Forces and potentials from energy bounds for ¹Σg⁺ and ³Σu⁺ in H₆⁴⁺ (line, R = 2 bohr)

Two electrons move in the continuum around fixed nuclei: H(1), H(2), H(3), H(4), H(5) and H(6) lie on a line in that order, with spacing R, where R = 2. In atomic units Ĥ = h₁ + h₂ + 1/r₁₂, with h = −∇²/2 − 1/r_H(1) − 1/r_H(2) − 1/r_H(3) − 1/r_H(4) − 1/r_H(5) − 1/r_H(6). Energies omit the nuclear repulsion, 5·1/2 + 4·1/4 + 3·1/6 + 2·1/8 + 1/10 = 4.35. The point group is D∞h, of whose rotations about the z axis only multiples of 45° are used to sort the states. In each of the sectors ¹Σg⁺ (totally symmetric) and ³Σu⁺ (transforming like z), the levels are E₀ ≤ E₁ ≤ …, with each multiplet counted once. What does an enclosure of E₀ prove about the exact state?

Bounds are rounded outwards (lower ones and ρ down, upper ones up), and the factor 2λ + 2c − s is rounded up. Relative widths come from the printed numbers.

Certified lower bounds on the levels of h include −2.2659 (1σg), −2.0860 (1σu), −1.8858 (2σg) and −1.6673 (2σu). Their sums bound the levels of Ĥ, as the repulsion is positive. Bazley's projection, 1/r₁₂ ≥ (Q r₁₂ Q)⁻¹ with Q spanned by the pairs of 27 orbitals, restores part of it:

sector | some low configurations without repulsion | Bazley's E₀ ≥ | Bazley's E₁ ≥
¹Σg⁺ | (1σg)² −4.5318, (1σu)² −4.1720, 1σg 2σg −4.1517 | −4.1215 | −3.8351
³Σu⁺ | 1σg 1σu −4.3519, 1σu 2σg −3.9718, 1σg 2σu −3.9332 | −4.0866 | −3.7278

A normalized ψ of K correlated Gaussians has λ = ⟨Ĥ⟩ and r = (Ĥ − λ)ψ. Even with half its kinetic energy, h is certified to stay above −3.4. So with T the electrons' kinetic energy and any s > 0, Ĥ + c ≥ (T + s)/2 for c = 6.8 + s/2. Given ρ ≤ E₁ and μ ≥ ⟨r|(Ĥ + c)⁻¹|r⟩, the weighted Temple inequality bounds λ − E₀ by ε = μ(ρ + c)/(ρ − λ). Where Bazley's bound on E₀ is closer, ε is the distance to that. The part χ of ψ orthogonal to the exact state lies above ρ and has ⟨χ|Ĥ − E₀|χ⟩ ≤ ε, so ‖χ‖² ≤ b = ε/(ρ − λ) and ⟨χ|T|χ⟩ ≤ τ = 2ε + (2λ + 2c − s)b. By hydrogen's inequality ⟨χ|1/r|χ⟩ ≤ ‖χ‖‖∇χ‖, its 1/r₁₂ is at most √(bτ), and its Σ1/r over both electrons twice that. For an operator A ≥ 0, √⟨A⟩ obeys the triangle inequality, so the exact mean lies between the two values (√⟨ψ|A|ψ⟩ ± √⟨χ|A|χ⟩)², once the larger is divided by 1 − b. Each step is rounded outwards, with μ covering the rounding of λ, and each ± has one more unit in its last digit for the rounding of the root before it.

¹Σg⁺ has ρ = −3.836, s = 1 and c = 7.3. Some smaller bases give:

K | λ | μ | ε | b | τ | √(T in ψ) ± √τ | exact T
32 | −4.1109 | 0.00502 | 0.0106 | 0.0386 | 0.229 | 1.083 ± 0.480 | [0.3, 2.6]
64 | −4.1127 | 0.000839 | 0.0088 | 0.0319 | 0.190 | 1.084 ± 0.437 | [0.4, 2.4]
128 | −4.11302 | 9.75×10⁻⁵ | 0.00122 | 0.00441 | 0.0262 | 1.084 ± 0.163 | [0.84, 1.57]

At K = 256 (120 s), λ = −4.113058 and μ = 8.91×10⁻⁶. Rounding up, ε = 0.000112, b = 0.000112/0.277058 = 0.000405, τ = 2·0.000112 + 5.38·0.000405 = 0.00241 and √(bτ) = 0.000988.

A | mean in ψ | its root ± √(bound in χ) | exact mean | relative width
T | 1.17602 | 1.0844 ± 0.0492 | [1.07, 1.29] | 19%
1/r₁₂ | 0.29817 | 0.5460 ± 0.0316 | [0.264, 0.334] | 23%
Σ1/r_H(1) | 0.53319 | 0.7302 ± 0.0446 | [0.47, 0.61] | 26%
Σ1/r_H(2) | 1.02364 | 1.0118 ± 0.0446 | [0.93, 1.12] | 19%
Σ1/r_H(3) | 1.23680 | 1.1121 ± 0.0446 | [1.13, 1.34] | 17%

³Σu⁺ has ρ = −3.728, s = 1 and c = 7.3. Some smaller bases give:

K | λ | μ | ε | b | τ | √(T in ψ) ± √τ | exact T
32 | −4.0797 | 0.00368 | 0.0069 | 0.0197 | 0.122 | 1.120 ± 0.351 | [0.5, 2.3]
64 | −4.08107 | 0.000602 | 0.00553 | 0.0157 | 0.0965 | 1.121 ± 0.312 | [0.6, 2.1]
128 | −4.081282 | 6.41×10⁻⁵ | 0.000649 | 0.00184 | 0.0114 | 1.121 ± 0.108 | [1.02, 1.52]

At K = 256 (120 s), λ = −4.0813041 and μ = 6.00×10⁻⁶. Rounding up, ε = 0.0000607, b = 0.0000607/0.3533041 = 0.000172, τ = 2·0.0000607 + 5.44·0.000172 = 0.00106 and √(bτ) = 0.000427.

A | mean in ψ | its root ± √(bound in χ) | exact mean | relative width
T | 1.25708 | 1.1212 ± 0.0327 | [1.18, 1.34] | 13%
1/r₁₂ | 0.24158 | 0.4915 ± 0.0208 | [0.221, 0.263] | 17%
Σ1/r_H(1) | 0.56704 | 0.7530 ± 0.0294 | [0.523, 0.613] | 16%
Σ1/r_H(2) | 1.08280 | 1.0406 ± 0.0294 | [1.02, 1.15] | 12%
Σ1/r_H(3) | 1.14014 | 1.0678 ± 0.0294 | [1.07, 1.21] | 12%

The total energy E is E₀ ∈ [λ − ε, λ] plus the centres' own 4.35. The virial theorem gives the force on a uniform stretch, −R dE/dR = E + ⟨T⟩:

state | E | E + ⟨T⟩ | dE/dR | the frame tends to
¹Σg⁺ | [0.2368, 0.2370] | [1.3068, 1.5270] | [−0.77, −0.65] | expand
³Σu⁺ | [0.2686, 0.2687] | [1.4486, 1.6087] | [−0.805, −0.724] | expand

The exact means are ordered (with overlapping ones in braces) as follows.
T: {¹Σg⁺, ³Σu⁺}
1/r₁₂: ³Σu⁺ < ¹Σg⁺
Σ1/r_H(1): {¹Σg⁺, ³Σu⁺}
Σ1/r_H(2): {¹Σg⁺, ³Σu⁺}
Σ1/r_H(3): {³Σu⁺, ¹Σg⁺}